A lower bound worked in full for FAlP with F–Al–P at 135°, (3e, 3o)

The model geometry is linear, with these bond lengths in Å: Al–F 1.65; Al–P 2.15. From there the angle F–Al–P is set to 135°. H is the Coulomb Hamiltonian of 3 electrons in the 3 natural orbitals of a ²A″ CASSCF/def2-SVP solution, with 17 inner orbitals (15 a′, 2 a″) kept full.

Orbitals (Cs labels; main atomic weights; outer means beyond the valence shells):
1 (a″): F 2pπ
2 (a″): π(Al–P); P 3p 87%, Al 3p 12%
3 (a″): outer F p

With E_pq = Σ_σ a†_pσ a_qσ, and leaving out the constant energy of the nuclei and inner orbitals, H = Σ h_pq E_pq + ½ Σ (pq|rs)(E_pq E_rs − δ_qr E_ps). The integrals below, rounded to whole millihartrees (mEh), define this finite model, whose lower bounds say nothing about the continuum. Those not related to them by permutation symmetry are zero.
h₁₁ = −1637, h₂₂ = −676, h₃₃ = −261, h₁₂ = −29, h₁₃ = −244, h₂₃ = −46
(11|11) = 832, (22|22) = 383, (33|33) = 617, (11|22) = 161, (11|33) = 693, (22|33) = 168
(12|12) = 2, (13|13) = 182, (23|23) = 4
(11|12) = 31, (11|13) = 243, (11|23) = 31, (12|13) = 15, (12|22) = −4, (12|23) = 1, (12|33) = 23, (13|22) = −3, (13|23) = 11, (13|33) = 187, (22|23) = −19, (23|33) = 27

Enclose its lowest doublet energy E by a trial state and a certificate short enough to check.

Energy bounds are rounded outwards (lower ones down, upper ones up), and floors on eigenvalues and the certificate's constant are rounded down. Gaps come from the printed energies.

The determinant Φ with occupations |210⟩ has E₀ = 2h₁₁ + h₂₂ + (11|11) + 2(11|22) − (12|12) = −2798. These orthogonal functions have its spin:
E₃₁²Φ/2, with coupling to Φ (13|13) = 182, lies −2h₁₁ + 2h₃₃ − (11|11) + (33|33) − 2(11|22) + 2(22|33) + (12|12) − (23|23) = 2549 above it
On Φ and these, H − E₀ has the lower triangle [0; 182, 2549]. The coefficients 1, −0.07 give E ≤ −2798 − 12.9899/1.0049 ≤ −2810.92. Full CI, which is numerically exact, gives E ≤ −2811.147, so the correlation energy E₀ − E is 13.147 mEh.

On 3 electrons, H is a sum over pairs of K = (h + h′)/2 + v, where h and h′ act on the pair's two electrons and v is their repulsion. A doublet has on average 1.5 singlet and 1.5 triplet pairs. Each costs at least K's lowest eigenvalue for its spin (the D condition). The normalized pair 11 has 2×(−1637)/2 + 832 = −805.0, and 12 has (−1637 − 676)/2 + 161 ± 2. Here are K's blocks, as rounded lower triangles, each with a floor on its eigenvalues that was proved by exact elimination.
Singlet 11, 12, 13, 22, 23, 33: [−805.0; 23.3, −993.5; 171.1, 23.0, −74.0; 2.0, −26.2, 1.4, −293.0; 21.2, −124.0, 19.5, −59.4, −296.5; 182.0, 15.6, 91.9, 4.0, 5.7, 356.0] ≥ −1020.1
Triplet 12, 13, 23: [−997.5; −7.0, −438.0; 126.0, −2.5, −304.5] ≥ −1019.8
So E ≥ −1.5×1020.1 − 1.5×1019.8 ≥ −3059.9, a gap of 1892% of the correlation energy.

Holes give the Q condition. The full shell has the Fock elements F₁₁ = −1637 + 832 + 2×161 − 2 + 2×693 − 182 = 719, F₂₂ = −676 + 383 + 2×161 − 2 + 2×168 − 4 = 359, F₃₃ = −261 + 617 + 2×693 − 182 + 2×168 − 4 = 1892, F₁₂ = 33, F₁₃ = 179 and F₂₃ = 9, and the energy tr(h + F) = 396. Its 3 holes have −F for h and the same repulsion, and form 1.5 singlet and 1.5 triplet pairs.
Singlet 11, 12, 13, 22, 23, 33: [113.0; 20.5, −376.0; 217.1, 41.5, −430.5; 2.0, −29.0, 1.4, 24.0; 21.2, −91.5, 17.5, −33.2, −953.5; 182.0, 15.6, 137.9, 4.0, 31.8, −1275.0] ≥ −1314.9
Triplet 12, 13, 23: [−380.0; 11.5, −794.5; 93.5, −4.5, −961.5] ≥ −976.4
So E ≥ 396 − 1.5×1314.9 − 1.5×976.4 ≥ −3041.0, a gap of 1748%.

Subtracting squares first does better. Let γ_pq = ⟨E_pq⟩ and Γ_pq,rs = Σ_στ ⟨a†_pσ a†_qτ a_sτ a_rσ⟩ = Γ_qp,sr = Γ_rs,pq in a real state, so that ⟨H⟩ = Σ h_pq γ_pq + ½ Σ (pr|qs) Γ_pq,rs. ‖B‖² is ⟨B†B⟩ summed over any spin components, P†_pq = a†_p↑a†_q↓ + a†_q↑a†_p↓ (one term if p = q), and σ_pq = a†_p σ a_q with Pauli's matrices.
s₁ = ‖P†₁₁ + 0.07P†₃₃ + 0.02P†₁₂ + 0.01P†₂₃‖² = 1.0059 − 1.0004γ₁₁ − 0.0005γ₂₂ − 0.005γ₃₃ − 0.04γ₁₂ − 0.0004γ₁₃ − 0.0014γ₂₃ + 0.5Γ₁₁,₁₁ + 0.0004Γ₁₂,₁₂ + 0.0004Γ₁₂,₂₁ + 0.0001Γ₂₃,₂₃ + 0.0001Γ₂₃,₃₂ + 0.00245Γ₃₃,₃₃ + 0.04Γ₁₁,₁₂ + 0.02Γ₁₁,₂₃ + 0.07Γ₁₁,₃₃ + 0.0004Γ₁₂,₂₃ + 0.0004Γ₁₂,₃₂ + 0.0028Γ₁₂,₃₃ + 0.0014Γ₂₃,₃₃
s₂ = ‖σ₁₃ − 0.88σ₁₁ − 0.07σ₃₁‖² = 2.3379γ₁₁ + 3γ₃₃ − 5.28γ₁₃ − 2.3232Γ₁₁,₁₁ − 2.0098Γ₁₃,₁₃ − 1.0049Γ₁₃,₃₁ + 4.9104Γ₁₁,₁₃ + 0.42Γ₁₁,₃₃
s₃ = ‖σ₁₁ + 0.87σ₁₃ − 0.06σ₃₁‖² = 3.0108γ₁₁ + 2.2707γ₃₃ + 5.22γ₁₃ − 3Γ₁₁,₁₁ − 1.521Γ₁₃,₁₃ − 0.7605Γ₁₃,₃₁ − 4.86Γ₁₁,₁₃ + 0.3132Γ₁₁,₃₃
s₄ = ‖P†₁₃ + 0.35P†₁₂‖² = 2.245 − 1.1225γ₁₁ − 0.1225γ₂₂ − γ₃₃ − 0.7γ₂₃ + 0.1225Γ₁₂,₁₂ + 0.1225Γ₁₂,₂₁ + Γ₁₃,₁₃ + Γ₁₃,₃₁ + 0.7Γ₁₂,₁₃ + 0.7Γ₁₂,₃₁

In ⟨H⟩ − 1322.4s₁ − 107.3s₂ − 12.1s₃ − 58.2s₄, these coefficients change:
constant: −1.0059×1322.4 − 2.245×58.2 ≥ −1460.87
γ₁₁: −1637 + 1.0004×1322.4 − 2.3379×107.3 − 3.0108×12.1 + 1.1225×58.2 ≈ −536.03
γ₂₂: −676 + 0.0005×1322.4 + 0.1225×58.2 ≈ −668.21
γ₃₃: −261 + 0.005×1322.4 − 3×107.3 − 2.2707×12.1 + 58.2 ≈ −545.56
γ₁₂: −58 + 0.04×1322.4 ≈ −5.1
γ₁₃: −488 + 0.0004×1322.4 + 5.28×107.3 − 5.22×12.1 ≈ 15.91
γ₂₃: −92 + 0.0014×1322.4 + 0.7×58.2 ≈ −49.41
Γ₁₁,₁₁: 416 − 0.5×1322.4 + 2.3232×107.3 + 3×12.1 ≈ 40.38
Γ₁₂,₁₂: 161 − 0.0004×1322.4 − 0.1225×58.2 ≈ 153.34
Γ₁₂,₂₁: 2 − 0.0004×1322.4 − 0.1225×58.2 ≈ −5.66
Γ₁₃,₁₃: 693 + 2.0098×107.3 + 1.521×12.1 − 58.2 ≈ 868.86
Γ₁₃,₃₁: 182 + 1.0049×107.3 + 0.7605×12.1 − 58.2 ≈ 240.83
Γ₂₃,₂₃: 168 − 0.0001×1322.4 ≈ 167.87
Γ₂₃,₃₂: 4 − 0.0001×1322.4 ≈ 3.87
Γ₃₃,₃₃: 308.5 − 0.00245×1322.4 ≈ 305.26
Γ₁₁,₁₂: 62 − 0.04×1322.4 ≈ 9.1
Γ₁₁,₁₃: 486 − 4.9104×107.3 + 4.86×12.1 ≈ 17.92
Γ₁₁,₂₃: 30 − 0.02×1322.4 ≈ 3.55
Γ₁₁,₃₃: 182 − 0.07×1322.4 − 0.42×107.3 − 0.3132×12.1 ≈ 40.58
Γ₁₂,₁₃: 62 − 0.7×58.2 = 21.26
Γ₁₂,₂₃: 2 − 0.0004×1322.4 ≈ 1.47
Γ₁₂,₃₁: 30 − 0.7×58.2 = −10.74
Γ₁₂,₃₂: −6 − 0.0004×1322.4 ≈ −6.53
Γ₁₂,₃₃: 22 − 0.0028×1322.4 ≈ 18.3
Γ₂₃,₃₃: 54 − 0.0014×1322.4 ≈ 52.15
Sharing each, unrounded, among its equal moments gives new integrals, and a new K.
Singlet 11, 12, 13, 22, 23, 33: [−455.27; 4.63, −454.44; 18.30, −7.09, 568.89; 2.00, −7.46, 1.41, −285.21; 2.51, 1.45, 32.72, −44.34, −435.15; 40.58, 12.94, 270.08, 4.00, 19.41, 64.96] ≥ −461.04
Triplet 12, 13, 23: [−443.12; 3.65, 87.23; 0.02, 10.72, −442.89] ≥ −443.19
So E ≥ −1460.87 − 1.5×461.04 − 1.5×443.19 ≥ −2817.22, a gap of 46%, and with the short trial state −2817.22 ≤ E ≤ −2810.92.

What each square buys, with the weights optimized afresh each time:
square | E ≥ with those up to it | E ≥ with all but it
s₁ | −2927.5 | −3060
s₂ | −2824.5 | −2927.5
s₃ | −2818.7 | −2820.4
s₄ | −2817.2 | −2818.7

A semidefinite program over all squares of aa, a†a† and a†a (DQG) certifies −2811.148 (within 0.002 mEh).